Cutting a 10-site piece of the square lattice into fragments: lower bounds in the extended Hubbard model

The sites, with one orbital each, lie on a square grid:

 1   2   3   4
 5       6   7
 8   9  10

The 11 nearest-neighbour bonds are 1–2–3–4, 6–7, 8–9–10, 1–5, 3–6, 4–7, 5–8 and 6–10. The Hamiltonian is H = −t Σ hᵢⱼ + U Σ nᵢ↑nᵢ↓ + V Σ (nᵢ − 1)(nⱼ − 1), where hᵢⱼ = Σσ (c†ᵢσ cⱼσ + h.c.) hops along a bond. Here t = 1, U = 8 and V = 3 on the bonds, so energies are in units of t.

We bound E₀, the lowest energy of this finite lattice model with 10 electrons, using interacting pieces of at most six sites.

Bounds are rounded outwards (lower ones down, upper ones up, after a tiny safety margin that can shift even round values). Gaps and percentages come from the printed numbers.

From above, the best determinant found, which breaks spin symmetry with |n↑ − n↓| up to 0.88, gives −4.020 and a Lanczos vector of spin 0 over 63,504 determinants gives E₀ ≤ −5.016, with a hopping energy of −8.63. For a lower bound, put xᵢ = nᵢ − 1 and qᵢ = xᵢ²/2. Since Σxᵢ = 0, the on-site terms equal 8Σqᵢ. If H is cut into pieces, E₀ is at least the sum of their lowest eigenvalues, each taken over all electron numbers N and spins S (Anderson's bound).

Start with the stars (a site and its neighbours). Each term is shared equally among those of the 10 pieces that contain it. Like pieces share a row.

piece | how many | N, S | energy ≥
−(1/2)(h₁₂ + h₂₃) + (8/3)(q₁ + q₂) + 2q₃ + (3/2)(x₁x₂ + x₂x₃) | 4 | 3, 1/2 | −0.881
−(1/2)(h₁₂ + h₁₅) + (8/3)(q₁ + q₂ + q₅) + (3/2)(x₁x₂ + x₁x₅) | 4 | 3, 1/2 | −0.816
−(1/2)(h₂₃ + h₃₄ + h₃₆) + (8/3)(q₂ + q₄) + 2(q₃ + q₆) + (3/2)(x₂x₃ + x₃x₄ + x₃x₆) | 2 | 4, 1 | −1.216

So E₀ ≥ −4×0.881 − 4×0.816 − 2×1.216 = −9.220. The pieces' ground states disagree: ⟨h₂₃⟩ is 0.95 in {2, 3, 4, 6} but 1.42 in {1, 2, 3} (the symmetry-averaged trial state has 0.85), and ⟨q₂⟩ is 0.067 in {2, 3, 4, 6} but 0.169 in {1, 2, 3} (the trial state has 0.074). Moving a little of a term to the piece where it contributes the higher energy raises the sum.

The next table tunes the shares, then adds a free-electron piece that spans the whole graph (its minimum is −Σ|one-electron levels|), and then lets overlapping pieces trade terms Sᵢ·Sⱼ, xᵢxⱼ and longer hops that cancel in the sum. A piece that lies inside a larger one is dropped. A linking piece is a bond that those rings miss, with its neighbours if that makes at most six.

pieces | how many | sites in each | equal | tuned | free piece | trades | gap/hopping energy | seconds
bonds | 11 | 2 | −18.91 | −18.78 | −11.97 | −11.97 | 81% | 0.6
stars | 10 | 3–4 | −9.22 | −6.78 | −6.77 | −6.73 | 20% | 1.5
connected triples | 14 | 3 | −10.17 | −7.80 | −7.54 | −7.48 | 29% | 1.1
squares with linking pieces | 8 | 4–5 | −8.94 | −6.07 | −6.07 | −5.83 | 9.4% | 3.4
connected sets of four | 17 | 4 | −9.86 | −6.25 | −6.25 | −5.93 | 11% | 4.3
bonds with all their neighbours | 8 | 4–6 | −8.67 | −5.89 | −5.89 | −5.65 | 7.3% | 8.4

For the bonds with all their neighbours, the three steps remove 76%, 0% and 7% of the equal shares' gap.

Here is a whole certificate on the bonds with all their neighbours, with the shares from the column “tuned” rounded. Copies are images under the symmetry (1↔9, 2↔10, 3↔6, 4↔7, 5↔8). A piece's slack is its mean in the symmetry-averaged trial state less its bound.

piece | copies | N, S | energy ≥ | slack
0.05(q₂ + q₃) | 2 | 2, 0 or 2, 1 | −0.001 | 0.009
−0.95h₁₂ − 0.45(h₁₅ + h₂₃) + 6.05q₁ + 7.8q₂ + 0.65q₃ + 0.75q₅ + 2.7x₁x₂ + 1.25x₁x₅ + 2x₂x₃ | 2 | 4, 0 | −1.094 | 0.218
−0.05h₁₂ − 0.2h₁₅ − 0.15h₅₈ + 1.4q₁ − 0.05q₂ + 1.85q₅ + 0.35q₈ + 0.3x₁x₂ + 0.7x₁x₅ + 0.4x₅x₈ | 2 | 3, 1/2 or 5, 1/2 | −0.236 | 0.054
−0.35(h₁₅ + h₈₉) − 0.7h₅₈ + 0.55(q₁ + q₉) + 5.05(q₅ + q₈) + 1.05(x₁x₅ + x₈x₉) + 2.2x₅x₈ | 1 | 4, 0 | −0.838 | 0.156
−0.55(h₂₃ + h₆,₁₀) − (h₃₄ + h₃₆ + h₄₇ + h₆₇) + 0.2(q₂ + q₁₀) + 7.3(q₃ + q₆) + 8(q₄ + q₇) + x₂x₃ + x₆x₁₀ + 3(x₃x₄ + x₃x₆ + x₄x₇ + x₆x₇) | 1 | 6, 0 | −2.437 | 0.204

So E₀ ≥ −2×0.001 − 2×1.094 − 2×0.236 − 0.838 − 2.437 = −5.937. The slacks of all copies add up to 0.922, which is this certificate's gap up to rounding, and 47% of that lies in the piece on {1, 2, 3, 5} and its image. The best entry in the table of all the cuts gives −5.65 ≤ E₀ ≤ −5.016.